Temple's bound as a function of the coupling for a quartic potential on the line

(a) A particle on the line has H = −d²/dx² + V with V = x² + gP and P = x⁴ − x² (ħ²/2m = 1). E₀ is its lowest energy. Enclose E₀ by explicit functions of a small g ≥ 0.
(b) As in (a), with P = 2x⁴ − x².

Bounds are rounded outwards (lower ones down, upper ones up). Percentage gaps come from the rounded numbers as printed.

(a) The ground state has no node, so work among even states. By symmetry all formulas are written for x > 0.

At g = 0, φ = e^(−x²/2) has energy 1 and the next level is 5. As
  P + 1/4 = x⁴ − x² + 1/4 = (x² − 1/2)² ≥ 0
the next level stays at or above 5 − g/4. Averaging over the normalized φ², ⟨xⁿ⁺²⟩/⟨xⁿ⟩ = (n + 1)/2, so ⟨x²⟩ = 1/2, ⟨x⁴⟩ = 3/4, ⟨x⁶⟩ = 15/8, ⟨x⁸⟩ = 105/16, ⟨x¹⁰⟩ = 945/32, ⟨x¹²⟩ = 10395/64 and ⟨x¹⁶⟩ = 2027025/256. Then
  ⟨P⟩ = ⟨x⁴ − x²⟩ = 3/4 − 1/2 = 1/4
  ⟨P²⟩ = ⟨x⁸ − 2x⁶ + x⁴⟩ = 105/16 − 15/4 + 3/4 = 57/16
so for g < 8, Temple's inequality puts E₀ between η = 1 + g/4 and η − (7/2)g²/(4 − g/2).

The state ψ = (1 + gh)φ with h = −x⁴/8 − x²/8 + 5/32 has ⟨h⟩ = 0 and cancels the first order, leaving (H − η)ψ = g²Rφ with R = (P − 1/4)h = −x⁸/8 + 5x⁴/16 − x²/8 − 5/128. Here
  ⟨h²⟩ = ⟨x⁸/64 + x⁶/32 − 3x⁴/128 − 5x²/128 + 25/1024⟩ = 105/1024 + 15/256 − 9/512 − 5/256 + 25/1024 = 19/128
  ⟨R⟩ = ⟨−x⁸/8 + 5x⁴/16 − x²/8 − 5/128⟩ = −105/128 + 15/64 − 1/16 − 5/128 = −11/16
  ⟨hR⟩ = ⟨x¹²/64 + x¹⁰/64 − 15x⁸/256 − 3x⁶/128 + 71x⁴/1024 − 15x²/1024 − 25/4096⟩ = 10395/4096 + 945/2048 − 1575/4096 − 45/1024 + 213/4096 − 15/2048 − 25/4096 = 167/64
  ⟨R²⟩ = ⟨x¹⁶/64 − 5x¹²/64 + x¹⁰/32 + 55x⁸/512 − 5x⁶/64 − 9x⁴/1024 + 5x²/512 + 25/16384⟩ = 2027025/16384 − 51975/4096 + 945/1024 + 5775/8192 − 75/512 − 27/4096 + 5/1024 + 25/16384 = 28803/256
So the squared norm is N = 1 + 19g²/128, and the form of H − η is q = 167g³/64 − 11g²/16. With Δ = 4 − g/2, Temple's inequality reads (Δq − g⁴⟨R²⟩)/(ΔN − q) ≤ E₀ − η ≤ q/N while ΔN > q, that is
  (−11g²/4 + 345g³/32 − 29137g⁴/256)/(4 − g/2 + 41g²/32 − 687g³/256) ≤ E₀ − η ≤ (167g³/64 − 11g²/16)/(1 + 19g²/128)
Both sides start with the second-order term −11g²/16.

The earlier formula gives the better lower bound at g = 1/7. At three couplings, the best bounds on E₀ and their gap as a share of the second-order term are
g | lower | upper | numerical (uncertified) | size of that term | gap
1/33 | 1.0069934 | 1.0070172 | 1.0070070 | 0.000631 | 3.8%
1/13 | 1.01536 | 1.01636 | 1.01602 | 0.00407 | 25%
1/7 | 1.0175 | 1.0294 | 1.0262 | 0.0140 | 85%

(b) At g = 0, φ = e^(−x²/2) has energy 1 and the next level is 5. As
  P + 1/8 = 2x⁴ − x² + 1/8 = 2(x² − 1/4)² ≥ 0
the next level stays at or above 5 − g/8. Averaging over the normalized φ², ⟨xⁿ⁺²⟩/⟨xⁿ⟩ = (n + 1)/2, so ⟨x²⟩ = 1/2, ⟨x⁴⟩ = 3/4, ⟨x⁶⟩ = 15/8, ⟨x⁸⟩ = 105/16, ⟨x¹⁰⟩ = 945/32, ⟨x¹²⟩ = 10395/64, ⟨x¹⁴⟩ = 135135/128 and ⟨x¹⁶⟩ = 2027025/256. Then
  ⟨P⟩ = ⟨2x⁴ − x²⟩ = 3/2 − 1/2 = 1
  ⟨P²⟩ = ⟨4x⁸ − 4x⁶ + x⁴⟩ = 105/4 − 15/2 + 3/4 = 39/2
so for g < 32/9, Temple's inequality puts E₀ between η = 1 + g and η − (37/2)g²/(4 − 9g/8).

The state ψ = (1 + gh)φ with h = −x⁴/4 − x²/2 + 7/16 has ⟨h⟩ = 0 and cancels the first order, leaving (H − η)ψ = g²Rφ with R = (P − 1)h = −x⁸/2 − 3x⁶/4 + 13x⁴/8 + x²/16 − 7/16. Here
  ⟨h²⟩ = ⟨x⁸/16 + x⁶/4 + x⁴/32 − 7x²/16 + 49/256⟩ = 105/256 + 15/32 + 3/128 − 7/32 + 49/256 = 7/8
  ⟨R⟩ = ⟨−x⁸/2 − 3x⁶/4 + 13x⁴/8 + x²/16 − 7/16⟩ = −105/32 − 45/32 + 39/32 + 1/32 − 7/16 = −31/8
  ⟨hR⟩ = ⟨x¹²/8 + 7x¹⁰/16 − x⁸/4 − 37x⁶/32 + 101x⁴/128 + 63x²/256 − 49/256⟩ = 10395/512 + 6615/512 − 105/64 − 555/256 + 303/512 + 63/512 − 49/256 = 479/16
  ⟨R²⟩ = ⟨x¹⁶/4 + 3x¹⁴/4 − 17x¹²/16 − 5x¹⁰/2 + 191x⁸/64 + 55x⁶/64 − 363x⁴/256 − 7x²/128 + 49/256⟩ = 2027025/1024 + 405405/512 − 176715/1024 − 4725/64 + 20055/1024 + 825/512 − 1089/1024 − 7/256 + 49/256 = 81447/32
So the squared norm is N = 1 + 7g²/8, and the form of H − η is q = 479g³/16 − 31g²/8. With Δ = 4 − 9g/8, Temple's inequality reads (Δq − g⁴⟨R²⟩)/(ΔN − q) ≤ E₀ − η ≤ q/N while ΔN > q, that is
  (−31g²/2 + 7943g³/64 − 330099g⁴/128)/(4 − 9g/8 + 59g²/8 − 1979g³/64) ≤ E₀ − η ≤ (479g³/16 − 31g²/8)/(1 + 7g²/8)
Both sides start with the second-order term −31g²/8.

The earlier formula gives the better lower bound at g = 1/13. At three couplings, the best bounds on E₀ and their gap as a share of the second-order term are
g | lower | upper | numerical (uncertified) | size of that term | gap
1/66 | 1.014332 | 1.014367 | 1.014351 | 0.000890 | 3.9%
1/26 | 1.03303 | 1.03444 | 1.03395 | 0.00573 | 25%
1/13 | 1.0489 | 1.0677 | 1.0617 | 0.0229 | 82%